Choosing N-representability conditions beyond P, Q and G: 8 electrons in 8 orbitals of the triplet [CH3][Ge][CH3] with its C1–Ge and Ge–C3 bonds stretched to 3.95 Å

The triplet C₂H₆Ge (SMILES [CH3][Ge][CH3], with its heavy atoms numbered from the left), with its C1–Ge and Ge–C3 bonds stretched from 2.06 to 3.95 Å. Its heavy atoms lie in the xz plane. Bond lengths in Å: C3–H8 1.09. We keep 8 electrons in 8 localized ROHF/def2-SVP orbitals of the triplet, and freeze the other 42. Filled in the mean field: 1 = σ(C3–H8), 2 = s(Ge), 3 = σ(C1–Ge–C3). Half filled: 4 = sp(C1) + sp(C3), 5 = py(Ge). Empty: 6 = pz(Ge), 7 = σ*(C1–Ge–C3), 8 = σ*(C3–H8).

H = Σ h_pq E_pq + ½ Σ (pq|rs)(E_pq E_rs − δ_qr E_ps), where E_pq = a_p†a_q + b_p†b_q, and a and b annihilate up and down electrons. Our bounds are for this finite model, defined by these rounded integrals, with h_pq = h_qp, (pq|rs) = (qp|rs) = (rs|pq) and all others zero. Repulsion integrals under 10 were replaced by their mean field. All energies are in millihartree.
h11 = −2399, h22 = −2128, h33 = −1656, h44 = −1621, h55 = −1738, h66 = −1753, h77 = −1710, h88 = −1516, h12 = −2, h13 = −12, h14 = −10, h18 = −105, h23 = 35, h24 = 34, h26 = 65, h34 = 269, h36 = 53, h37 = 59, h38 = 17, h46 = 26, h47 = 202, h48 = −25, h67 = 58, h68 = −5, h78 = 14
(11|11) = 696, (11|22) = 126, (11|33) = 216, (11|44) = 258, (11|55) = 122, (11|66) = 135, (11|77) = 185, (11|88) = 631, (22|22) = 411, (22|33) = 209, (22|44) = 157, (22|55) = 362, (22|66) = 358, (22|77) = 292, (22|88) = 124, (33|33) = 237, (33|44) = 250, (33|55) = 193, (33|66) = 202, (33|77) = 233, (33|88) = 213, (44|44) = 293, (44|55) = 149, (44|66) = 165, (44|77) = 218, (44|88) = 255, (55|55) = 355, (55|66) = 311, (55|77) = 257, (55|88) = 121, (66|66) = 348, (66|77) = 261, (66|88) = 133, (77|77) = 271, (77|88) = 184, (88|88) = 627
(13|13) = 12, (14|14) = 17, (18|18) = 148, (23|23) = 23, (25|25) = 78, (26|26) = 76, (27|27) = 52, (34|34) = 139, (36|36) = 11, (37|37) = 78, (46|46) = 14, (47|47) = 77, (48|48) = 13, (56|56) = 20, (57|57) = 14, (67|67) = 19
(11|13) = 13, (11|23) = −17, (11|24) = 10, (11|26) = −12, (11|34) = −142, (11|36) = −26, (11|37) = 67, (11|38) = −14, (11|46) = 29, (11|47) = −107, (11|48) = 20, (11|67) = −29, (22|24) = −23, (22|37) = −95, (22|46) = −36, (33|18) = 31, (33|26) = −14, (33|37) = 21, (33|46) = 13, (44|14) = 10, (44|18) = 44, (44|24) = 11, (44|26) = −13, (44|37) = 69, (44|46) = 30, (55|24) = −19, (55|37) = −77, (55|46) = −30, (66|24) = −16, (66|37) = −69, (66|46) = −33, (77|18) = 26, (77|37) = −28, (88|13) = 14, (88|14) = −11, (88|23) = −17, (88|24) = 10, (88|26) = −11, (88|34) = −140, (88|36) = −27, (88|37) = 67, (88|38) = −10, (88|46) = 30, (88|47) = −106, (88|48) = 14, (88|67) = −29
(13|14) = −14, (13|18) = −12, (14|17) = −11, (14|18) = 15, (18|34) = −34, (18|37) = 20, (18|38) = 12, (18|46) = 10, (18|47) = −29, (18|48) = −13, (23|27) = −34, (23|34) = 20, (23|47) = 13, (24|26) = −13, (24|37) = 12, (27|34) = −10, (34|36) = 22, (34|47) = 100, (34|67) = 30, (36|47) = 21, (37|46) = 30, (38|48) = −10, (47|67) = 19

How cheaply can we bound the energy E of the lowest triplet to within 2? The variational 2-RDM (two-electron reduced density matrix) lower bound, or bootstrap, is a semidefinite program. Its unknowns are the one- and two-body moments (expectation values), and it minimizes ⟨H⟩ under conditions that the true state meets. The moments that it finds, the minimizer, need not be those of any state. They can be taken real, and averaged over spin rotations and the changes of orbitals' signs that leave H unchanged. For an open shell, averaging over rotations makes the program smaller but the bound weaker. We start with the sum rules ⟨N⟩ = 8, ⟨E_pq N⟩ = 8⟨E_pq⟩ and ⟨S²⟩ = 2, and with ⟨O†O⟩ ≥ 0 for every O that removes two electrons (the P condition), adds two (Q) or moves one (G). At each step we try further conditions, going on to larger ones, up to a limit, if none gains much. We shortlist them by their results, and from that list keep the cheapest that meets the target, or else the cheapest that gains at least two thirds as much as the best.

For orbital 1, say, n1 = E11, m1 = 2 − n1, q1 = n1 − 1, S1 is its spin, and z1, s1 and d1 project on zero, single and double occupation. A configuration lists the number of electrons in each orbital. The upper bound comes from a trial state, here the lowest triplet eigenvector, at −9801.73. Its main configurations, with their weights rounded down, are 22021100 42.5%, 22201100 23.0%, 22101110 15.7%, 22211000 8.7%, 22001120 2.6%, 22111010 1.6%. Numbers are computed in floating point unless they are called proved. Proved bounds are rounded outwards. Unproved energies and gains can be off by 1 in their last digit, as we round them so that they add up. Working uses the printed numbers, an expectation value given without working uses the unrounded moments, and a 0 may be a small number rounded.

Step 1. P, Q and G give −9821.50, which leaves a gap of 19.77. We show a few of the moments, rounded, in units of 10⁻³. We mostly pick ones that differ a lot from the trial state's, or that a test below depends on.
moment | meaning | trial state | minimizer
q5 | excess electrons in py(Ge) | 0 | −281
s4 | orbital 4 singly occupied | 134 | 758
z2 | s(Ge) empty | 12 | 45
S2·S5 | spin correlation of s(Ge) and py(Ge) | 1 | 20
S4·S6 | spin correlation of orbital 4 and pz(Ge) | −5 | −276
E73² | a pair from σ(C1–Ge–C3) to σ*(C1–Ge–C3) | 151 | −298
E75² | a pair from py(Ge) to σ*(C1–Ge–C3) | 0 | −38
Against the trial state, the minimizer changes the terms of H that move no electrons by −43.3. Among the others, it saves most on moving a pair from σ(C1–Ge–C3) to σ*(C1–Ge–C3) (−35.0), then an electron from σ(C1–Ge–C3) to σ*(C1–Ge–C3) (−33.0), then an electron from orbital 4 to pz(Ge) (−32.9).

Erdahl's T1 condition is ⟨O†O + OO†⟩ ≥ 0 for any sum O of products of three annihilators. The three-body terms cancel. T2 is like T1, but for products of a creator followed by two annihilators. The negative eigenvalues of the whole T1 matrix, over spin orbitals, add up to −1480 in those units, with most weight on products of the orbitals 267 (10%), 345 (6%), 237 (6%) and 357 (5%). Those of T2 add up to −5071, led by 2†24 (3%), 6†35 (3%), 7†57 (3%) and 5†67 (2%).

To find the numbered tests, we scan thousands of simple inequalities at the minimizer, and pick a few that it breaks, favouring short ones with a large estimated gain.

(1) An orbital that is empty or doubly occupied acts as a spin ½ (Anderson's pseudospin), which adding a pair flips. W = ¼[(n5 − 1)(n7 − 1) − (E57² + E75²)] is a product of the pseudospins of py(Ge) and σ*(C1–Ge–C3). It is ¼ or −¾ if neither is singly occupied, and otherwise 0. So W ≤ ¼(1 − s5).
⟨¼(1 − s5) − W⟩ = ⟨¼ + ¼ q5 − ¼ s5 − ¼ q5n7 + ½ E75²⟩ = 250 + ¼(−281) − ¼(692) − ¼(−13) + ½(−38) = −9, which is impossible. The trial state gives 0.

(2) W = S2·S8 − 3 S2·S5 vanishes unless s(Ge) has an unpaired electron. If only orbital 8 has one too, W ≥ −¾, and if only 5 has, W ≥ −¾. If both have, W is −½ in the quartet and ½ ± ½√13 in the doublets. So, rounding down, W ≥ −(11/8) s2.
⟨(11/8) s2 + S2·S8 − 3 S2·S5⟩ = (11/8)(7) + 0 − 3(20) ≈ −50, which is impossible. The trial state gives 4.7.

Braces limit O to some orbitals. Three sets in braces give the orbitals for each of O's three factors. Doublet or quartet limits O to that spin. We can ask that a few orbitals have a positive reduced density matrix, with only the electron numbers and spins that the other orbitals can complete. Its higher moments are new unknowns, shared with any other condition on those orbitals.
A condition's cost is its number of Lagrange multipliers: one for an equation or inequality, and r(r + 1)/2 for each spin block with r rows, which makes 6304 for P, Q and G. Its least eigenvalue is that of its matrix at the current minimizer, in the moments' units, with a row for each distinct product of operators. Its gain is the rise in the bound when we add it and solve again. A density matrix has a row for each allowed state. Higher moments are chosen to make the least eigenvalue as large as possible, even where kept conditions share them.
To search for good orbitals for a type of condition, we estimate the gains of many choices, solve with up to three of the most promising, and list the best. Other candidates may just take the orbitals of a numbered test. In all we solve with 14 conditions, and list 9.
condition | cost | least eigenvalue | gain
(1) alone | 1 | – | 0.09
(2) alone | 1 | – | 1.78
(1) for every choice of orbitals | 56 | – | 0.09
density matrix of {2,5,8} | 105 | −2.2 | 1.97
quartet T1 on {2,3,4,6,7,8} | 210 | −32 | 0.77
quartet T2 on {2,3,4,7} | 300 | −19 | 1.41
doublet T1 on {2,4}{2,6,7}{3,4,5,7} | 703 | −49 | 4.51
T2 on {2,4,5,6,7}†{5}{2,5,6,7} | 750 | −129 | 4.82
T1 on {2,3,4,6,7} | 875 | −59 | 7.00
We keep T2 on {2,4,5,6,7}†{5}{2,5,6,7}, and the gap falls to 14.95.

Step 2.
moment | meaning | trial state | minimizer
s4 | orbital 4 singly occupied | 134 | 732
s5 | py(Ge) singly occupied | 1000 | 616
z2 | s(Ge) empty | 12 | 36
S2·S4 | spin correlation of s(Ge) and orbital 4 | −1 | −24
E73 | an electron from σ(C1–Ge–C3) to σ*(C1–Ge–C3) | 409 | 151

The negative eigenvalues of T1 add up to −1140, led by 345 (12%), 357 (7%), 446 (6%) and 237 (6%). Those of T2 add up to −3802, led by 2†24 (3%), 2†27 (3%), 3†46 (3%) and 2†23 (3%).

(3) An odd number of electrons in orbital 4 leaves a net spin. With Y = q4 and T = 2 S2 + S4, Y + 2Tz is odd, so its square is at least 1, and averaging over rotations gives 3Y² + 4T² ≥ 3.
⟨Y²⟩ = ⟨1 − s4⟩ = 1000 − 732 = 268
⟨T²⟩ = ⟨3 s2 + ¾ s4 + 4 S2·S4⟩ = 3(5) + ¾(732) + 4(−24) = 468
⟨3Y² + 4T² − 3⟩ = 3(268) + 4(468) − 3000 = −324, which is impossible. The trial state gives 50.

T2′ extends T2 by letting each of its two squares add its own single annihilators, on any of the same orbitals, to O.
(4) This tests the amplitude for moving an electron from s(Ge) to pz(Ge) with the T2′ operators u = a2E26, v = m2a6 and w = n7a2, writing (u,v) for ⟨u†v + vu†⟩.
(u,u) = ⟨m2 − z2 − 2 S2·S6⟩ = 77 − 36 − 2(10) = 21
(v,v) = ⟨m2 + 2 z2⟩ = 77 + 2(36) = 149
(w,w) = ⟨n7 + 2 d7⟩ = 428 + 2(94) = 616
(u,v) = ⟨½ m2 + z2⟩ = ½(77) + 36 = 74.5
(u,w) = ⟨E62n7⟩ = −90
(v,w) = ⟨½ E62n7⟩ = ½(−90) = −45
For O = 9u − 4v + w, (O,O) = 81(21) + 16(149) + 616 − 72(74.5) + 18(−90) − 8(−45) = −1923, which is impossible. The trial state gives 427. Mixing in 1923/2350 ≈ 82% of the trial state would repair it, so alone it can close at most that much of the gap.

(5) The spin of s(Ge) can't pair fully with σ(C1–Ge–C3) and orbital 4 at once. They have spin j ≤ 1, and its product with a spin ½ is at least −(j + 1)/2. So S2·(S3 + S4) ≥ −s2.
⟨s2 + S2·S3 + S2·S4⟩ = 5 + (−10) + (−24) = −29, which is impossible. The trial state gives 3.9.

We solve with 15 conditions, and list 10.
condition | cost | least eigenvalue | gain
(4) alone | 1 | – | 1.08
(3) for every choice of orbitals | 56 | – | 0.77
T2′ on {2,7}†{2}{6,7} | 115 | −18 | 1.23
(5) for every choice of orbitals | 168 | – | 0.88
quartet T1 on {1,3,4,6,7,8} | 210 | −4.6 | 0.20
quartet T2 on {2,4,6,7} | 300 | −22 | 1.93
T2 on {2,3,4}†{2}{2,3,4,6,7} | 456 | −23 | 3.98
doublet T1 on {2,3,4}{2,3,6,7}{3,4,6,7} | 741 | −67 | 4.34
T1 on {2,3,4,6,7} | 875 | −69 | 4.40
quartet T2 on {2,4,7}†{1,3,4,6,7}{2,3,4,6,7} | 1035 | −21 | 2.35
We keep T2 on {2,3,4}†{2}{2,3,4,6,7}, and the gap falls to 10.97.

Step 3. The unit is now 10⁻⁴.
moment | meaning | trial state | minimizer
s4 | orbital 4 singly occupied | 1340 | 6455
S1·S4 | spin correlation of σ(C3–H8) and orbital 4 | −3 | −44
S3·S5 | spin correlation of σ(C1–Ge–C3) and py(Ge) | −64 | 1552
S4·S6 | spin correlation of orbital 4 and pz(Ge) | −53 | −1917
E73 | an electron from σ(C1–Ge–C3) to σ*(C1–Ge–C3) | 4093 | 2088

The negative eigenvalues of T1 add up to −11636, led by 345 (16%), 357 (10%), 346 (6%) and 446 (5%). Those of T2 add up to −35580, led by 3†35 (5%), 5†34 (4%), 4†35 (3%) and 6†35 (3%).

(6) An odd number of electrons in orbital 4 leaves a net spin. With Y = q4 and T = 2 S1 + S4, Y + 2Tz is odd, so 3Y² + 4T² ≥ 3.
⟨Y²⟩ = ⟨1 − s4⟩ = 10000 − 6455 = 3545
⟨T²⟩ = ⟨3 s1 + ¾ s4 + 4 S1·S4⟩ = 3(13) + ¾(6455) + 4(−44) ≈ 4704
⟨3Y² + 4T² − 3⟩ = 3(3545) + 4(4704) − 30000 = −549, which is impossible. The trial state gives 97.

(7) The spin of py(Ge) can couple to σ(C1–Ge–C3) only while that holds one electron, and S3·S5 is −¾ in a singlet and ¼ in a triplet. So S3·S5 ≤ ¼ s3.
⟨¼ s3 − S3·S5⟩ = ¼(3067) − 1552 ≈ −785, which is impossible. The trial state gives 557. So alone it can close at most 785/1342 ≈ 58% of the gap.

The Brillouin conditions are ⟨[H, E_pq]⟩ = 0, which holds in any eigenstate.
We solve with 14 conditions, and list 9.
condition | cost | least eigenvalue | gain
(7) alone | 1 | – | 0.09
density matrix of {1,4} | 15 | −21 | 0.38
Brillouin conditions | 28 | – | 0.02
T2 on {2,5}†{3,7}{4,6} | 172 | −1159 | 0.38
T1 on {3,4,6,7} | 220 | −537 | 1.39
quartet T2 on {1,3,4,8} | 300 | −52 | 0.36
quartet T1 on {1,2,3,4,6,7,8} | 630 | −97 | 0.35
quartet T2 on {1,3,4,7}†{1,4,7,8}{3,4,7,8} | 820 | −80 | 0.38
T1 on {2,3,4,6,7} | 875 | −615 | 3.28
We keep T1 on {2,3,4,6,7}, and the gap falls to 7.69.

Step 4.
moment | meaning | trial state | minimizer
q5 | excess electrons in py(Ge) | 0 | −2666
s4 | orbital 4 singly occupied | 1340 | 5184
s5 | py(Ge) singly occupied | 10000 | 7030
S3·S5 | spin correlation of σ(C1–Ge–C3) and py(Ge) | −64 | 1330
E73 | an electron from σ(C1–Ge–C3) to σ*(C1–Ge–C3) | 4093 | 2357
Against the trial state, the minimizer changes the terms of H that move no electrons by −19.6. Among the others, it saves most on moving an electron from σ(C1–Ge–C3) to σ*(C1–Ge–C3) (−30.9), then a pair from σ(C1–Ge–C3) to σ*(C1–Ge–C3) (−22.5), then an electron from orbital 4 to pz(Ge) (−15.6).

The negative eigenvalues of T1 add up to −5500, led by 345 (28%), 138 (8%), 457 (6%) and 255 (6%). Those of T2 add up to −21225, led by 3†35 (8%), 5†34 (4%), 6†35 (3%) and 4†35 (3%).

(8) While py(Ge) holds one electron, the other orbitals have spin ½ or 3/2, to make 1 in all. Then S5·S = ½(S² + S5² − (S − S5)²) is 1 or −½. So S5·S ≤ s5.
⟨S5·S⟩ = ⟨¾ s5 + S1·S5 + S2·S5 + S3·S5 + S4·S5 + S5·S6 + S5·S7 + S5·S8⟩ = ¾(7030) + (−1) + 22 + 1330 + (−414) + 1550 + 495 + 4 = 8258.5
⟨s5 − S5·S⟩ = 7030 − 8258.5 = −1228.5, which is impossible. The trial state gives 58.

(9) X = m2 + n8 − m1 − q5 takes integer values, so X² ≥ X.
⟨X⟩ = ⟨m2 + n8 − m1 − q5⟩ = 469 + 196 − 201 − (−2666) = 3130
⟨X²⟩ = ⟨1 + m1 + m2 + n8 + 2 z1 + 2 z2 − s5 + 2 d8 − 2 m1m2 + 2 m1q5 − 2 m1n8 − 2 m2q5 + 2 m2n8 − 2 q5n8⟩ = 10000 + 201 + 469 + 196 + 2(93) + 2(192) − 7030 + 2(92) − 2(70) + 2(−180) − 2(376) − 2(375) + 2(71) − 2(−67) = 2864
⟨½X(X − 1)⟩ = ½(2864) − ½(3130) = −133, which is impossible. The trial state gives 131.

We solve with 29 conditions, and list 12. From a long list like this one we also drop some at random, but never the best of all.
condition | cost | least eigenvalue | gain
(8) alone | 1 | – | 0.12
(8) for every choice of orbitals | 8 | – | 0.12
T1 on {3,4,6,7} | 220 | 6.5 | 0.00
quartet T2 on {1,3,4,8} | 300 | −55 | 0.44
density matrix of {1,2,5,8} | 943 | −0.80 | 0.13
density matrices of {1,3,4,8} and {1,4,7,8} | 1886 | −1.7 | 1.71
T2 on {1,3,4,5,7}†{1,4}{1,4,7,8} | 2155 | −62 | 0.82
T1 on {1,2,4}{3,4,5,7}{3,4,5,7,8} | 2629 | −877 | 1.31
T2′ on {1,4,6,7,8} | 10455 | −81 | 1.13
quartet T2 on {1,3,4,5,6,7,8} | 10878 | −186 | 0.80
all of T1 | 15792 | −951 | 2.87
T2′ on {2,3,4,6,7}†{3,4,5,6}{2,3,4,5,7} | 16513 | −1466 | 2.26
The last addition has cut the gain of T1 on {3,4,6,7} from 1.39 to 0.00. We keep all of T1, and the gap falls to 4.82.

Step 5.
moment | meaning | trial state | minimizer
q5 | excess electrons in py(Ge) | 0 | −1767
s4 | orbital 4 singly occupied | 1340 | 4082
s5 | py(Ge) singly occupied | 10000 | 8125
E73 | an electron from σ(C1–Ge–C3) to σ*(C1–Ge–C3) | 4093 | 2949
E73² | a pair from σ(C1–Ge–C3) to σ*(C1–Ge–C3) | 1507 | −524

The whole T1 matrix has hardly any negative part. The negative eigenvalues of T2 add up to −4377, led by 7†37 (9%), 7†57 (7%), 7†47 (7%) and 2†27 (7%).

condition | cost | least eigenvalue | gain
Brillouin conditions | 28 | – | 0.10
quartet T1 | 1596 | 0 | 0.00
T2′ on {2,3,4,6,7}†{3,4,5,6}{2,3,4,5,7} | 16513 | −340 | 1.56
We keep T2′ on {2,3,4,6,7}†{3,4,5,6}{2,3,4,5,7}, and the gap falls to 3.26.

Step 6.
moment | meaning | trial state | minimizer
s4 | orbital 4 singly occupied | 1340 | 4517
s5 | py(Ge) singly occupied | 10000 | 8882
z2 | s(Ge) empty | 124 | 154
S2·S5 | spin correlation of s(Ge) and py(Ge) | 12 | 33
E73 | an electron from σ(C1–Ge–C3) to σ*(C1–Ge–C3) | 4093 | 3182

The negative eigenvalues of T2 add up to −1149, led by 7†37 (8%), 4†18 (7%), 1†14 (6%) and 2†24 (5%).

(10) The spin of py(Ge) can couple to s(Ge) only while that holds one electron. So S2·S5 ≤ ¼ s2.
⟨¼ s2 − S2·S5⟩ = ¼(106) − 33 = −6.5, which is impossible. The trial state gives 3.1.

condition | cost | least eigenvalue | gain
Brillouin conditions | 28 | – | 0.01
(10) for every choice of orbitals | 56 | – | 0.05
quartet T2 on {1,2,3,4,6,7,8} | 10878 | −16 | 0.14
quartet T2 | 25200 | −27 | 0.16
T2′ on {2,3,4,5,6,7} | 30201 | −126 | 1.22
We keep T2′ on {2,3,4,5,6,7}, and the gap falls to 2.04.

Step 7.
moment | meaning | trial state | minimizer
q5 | excess electrons in py(Ge) | 0 | −636
s4 | orbital 4 singly occupied | 1340 | 2761
s5 | py(Ge) singly occupied | 10000 | 9354
E64 | an electron from orbital 4 to pz(Ge) | −1277 | −1538
E73 | an electron from σ(C1–Ge–C3) to σ*(C1–Ge–C3) | 4093 | 3607
Against the trial state, the minimizer changes the terms of H that move no electrons by −14.80. Among the others, it saves most on moving an electron from orbital 4 to pz(Ge) (−7.73), then an electron from σ(C1–Ge–C3) to σ*(C1–Ge–C3) (−7.66), then a pair from σ(C1–Ge–C3) to σ*(C1–Ge–C3) (−6.58).

The negative eigenvalues of T2 add up to −590, led by 4†18 (15%), 1†14 (11%), 3†18 (10%) and 1†13 (8%).

condition | cost | least eigenvalue | gain
quartet T2 on {1,3,4,8}†{1,3,4,5,6,7,8}{2,3,4,5,6,7,8} | 6328 | −12 | 0.14
T2 on {1,3,4,6,7,8}†{1,3,8}{1,2,4,8} | 8745 | −13 | 0.14
quartet T2 | 25200 | −14 | 0.15
We keep quartet T2 on {1,3,4,8}†{1,3,4,5,6,7,8}{2,3,4,5,6,7,8}, and the gap falls to 1.90.

These seven additions cost 70915, and meet the target. Leaving out each addition in turn would lose 0.00, 0.00, 0.00, 1.14, 0.00, 1.26 and 0.14. So T2′ on {2,3,4,6,7}†{3,4,5,6}{2,3,4,5,7}, the costliest that the target can spare, could now be dropped, which would save 16513 and leave a gap of 1.90. For comparison, P, Q and G would leave 9.12 with all of T1 at a cost of 15792, or 2.18 with all of T2′ at a cost of 164856.

For the member of the multiplet with Sz = S, which S₊ annihilates, instead of the average over rotations, P, Q and G alone would cost 18200 and leave an energy gap of 8.57.

For the conditions that we kept, the Lagrange multipliers write H as a constant plus terms with nonnegative expectation values (a sum-of-squares certificate, too long to print). Rounding them and the trial state, checking in exact arithmetic and rounding the result outwards proves −9803.64 ≤ E ≤ −9801.72.
Evaluating the certificate in the trial state shows where the remaining gap is, rounded so as to add up: 0.10 in P, 0.14 in Q, 0.26 in G, 0.36 in all of T1, 1.00 in T2′ on {2,3,4,5,6,7} and 0.04 in quartet T2 on {1,3,4,8}†{1,3,4,5,6,7,8}{2,3,4,5,6,7,8}. The other conditions have under 0.01 each.